Certified bond orders and charges of a C₇H₅ anion with one triangle and one square in the Hubbard model

The neutral parent is C₇H₅, with the SMILES [CH]1C=CC1=C1C=C1. Its seven carbons, numbered in that order, have one π orbital each, and the eight bonds are 1–2–…–7, 1–4 and 5–7. The Hamiltonian is H = −t Σ hᵢⱼ + U Σ nᵢ↑nᵢ↓, where hᵢⱼ = Σσ (c†ᵢσ cⱼσ + h.c.) hops along a bond. Here t = 1 and U = 1, so energies are in units of t.

Consider the lowest state of this finite lattice model with eight π electrons and total spin S = Sᶻ = 0, or the equal mixture if there are several. We bound its expectation values of 12 local operators X, such as h₆₇, n₁, n₆↑n₆↓ and S₆·S₇. A bond's order is ⟨hᵢⱼ⟩/2.

Bounds are rounded outwards (lower ones down, upper ones up). Ratios and percentages come from the printed numbers.

The Hückel levels are −2.379, −1.779, −0.187, 0, 1, 1.150 and 2.195, so eight free electrons close a shell below a gap of 1.000. Atom by atom, the frontier orbitals are (0.71, 0, −0.71, 0, 0, 0, 0) at 0 and (0, 0, 0, 0, 0, 0.71, −0.71) at 1. A Lanczos vector of spin 0 over 1225 determinants shows that the lowest singlet has ⟨H⟩ ≤ −6.3444, against −6.2502 for the best determinant found, a correlation energy of 0.0942. So that singlet's ⟨X⟩ lies between the least and greatest values over all moments that obey its ceiling on ⟨H⟩, make ⟨A†B⟩ a positive semidefinite matrix, and have ⟨A†Z⟩ = 0 for Z = Σnᵢ − 8 and the total Sᶻ and S⁺. They are also invariant under spin rotations and the four permutations of the atoms that preserve H. A and B run over 1, cᵢσ, nᵢ, nᵢ↑nᵢ↓, cᵢ↑cᵢ↓ and the spins Sᵢ and the families below, together with adjoints, spin-rotated images and i ↔ j.

level | added | moments | ⟨H⟩ ≥ | room under the ceiling | room/correlation energy | seconds for all X
1 | nᵢ↓cᵢ↑ on the 7 atoms | 126 | −6.4504 | 0.1060 | 113% | 1.4
2 | Sᶻᵢcⱼ↑ + S⁻ᵢcⱼ↓ on the 8 bonds | 234 | −6.3654 | 0.0210 | 22% | 2.8
3 | Sᶻᵢcₖ↑ + S⁻ᵢcₖ↓ on the 6 pairs i, k two bonds apart; c†c and cc on all 21 pairs (the D, Q and G conditions); c†ⱼ↓cᵢ↑cᵢ↓ on the 8 bonds | 676 | −6.3455 | 0.0011 | 1.2% | 16
4 | stationarity conditions, ⟨[H, A†B]⟩ = 0, true of any eigenstate, for A and B of the form cᵢ↑ or nᵢ↓cᵢ↑ | 686 | −6.3454 | 0.0010 | 1.1% | 14

Each end of each interval on ⟨X⟩ has its own verified certificate.

X | free electrons | level 1 | level 2 | level 3 | level 4 | symmetry-averaged trial state
h₁₂ | 1.135 | [0.93, 1.29] | [1.057, 1.214] | [1.1263, 1.1615] | [1.1423, 1.1462] | 1.1446
h₁₄ | 0.822 | [0.55, 1.02] | [0.68, 0.90] | [0.7640, 0.8119] | [0.7859, 0.7903] | 0.7879
h₄₅ | 1.199 | [0.89, 1.58] | [1.15, 1.45] | [1.2819, 1.3475] | [1.3118, 1.3171] | 1.3151
h₅₆ | 1.011 | [0.61, 1.15] | [0.77, 1.02] | [0.8753, 0.9288] | [0.8987, 0.9057] | 0.9026
h₆₇ | 1.554 | [0.92, 1.77] | [1.44, 1.69] | [1.5685, 1.6156] | [1.5886, 1.5960] | 1.5932
h₆₇ − h₁₄ | 0.732 | [0.04, 1.09] | [0.61, 0.96] | [0.7677, 0.8406] | [0.8000, 0.8084] | 0.8053
n₁ | 1.493 | [1.16, 1.57] | [1.415, 1.524] | [1.4646, 1.4872] | [1.4745, 1.4768] | 1.4761
n₆ | 0.777 | [0.72, 1.10] | [0.764, 0.871] | [0.8007, 0.8232] | [0.8107, 0.8139] | 0.8118
n₁↑n₁↓ | 0.557 | [0.21, 0.61] | [0.464, 0.566] | [0.5138, 0.5345] | [0.5229, 0.5254] | 0.5246
n₆↑n₆↓ | 0.151 | [0.062, 0.185] | [0.099, 0.159] | [0.1229, 0.1365] | [0.1290, 0.1307] | 0.1299
S₁·S₄ | −0.063 | [−0.50, 0.50] | [−0.105, −0.036] | [−0.0688, −0.0584] | [−0.0657, −0.0615] | −0.0633
S₆·S₇ | −0.226 | [−0.62, 0.62] | [−0.364, −0.231] | [−0.3078, −0.2824] | [−0.2963, −0.2929] | −0.2946

Level 1 proves that bond 6–7 has a higher order than 1–4 and that atom 1 has a negative π charge. Level 2 proves that the interaction lowers ⟨S₆·S₇⟩ and that atom 6 has a positive π charge. Level 3 proves that the interaction lowers ⟨n₆↑n₆↓⟩. Subtracting level 4's intervals of h₆₇ and h₁₄ would give [0.7983, 0.8101], 1.40 times as wide as bounding the difference itself. Stationarity narrows the intervals by 60% for S₁·S₄ up to 92% for h₄₅.

A worse trial state raises the ceiling. At level 3 the interval for h₁₄ then grows like this:

ceiling raised by | room | interval | width/√room
0 | 0.0011 | [0.7640, 0.8119] | 1.4
0.001 | 0.0021 | [0.7545, 0.8211] | 1.5
0.003 | 0.0041 | [0.7408, 0.8341] | 1.5
0.02 | 0.0211 | [0.6787, 0.8909] | 1.5

From the first row to the third, the width goes as the room to the power 0.51, near the ½ expected if the least energy at fixed ⟨X⟩ is quadratic in ⟨X⟩.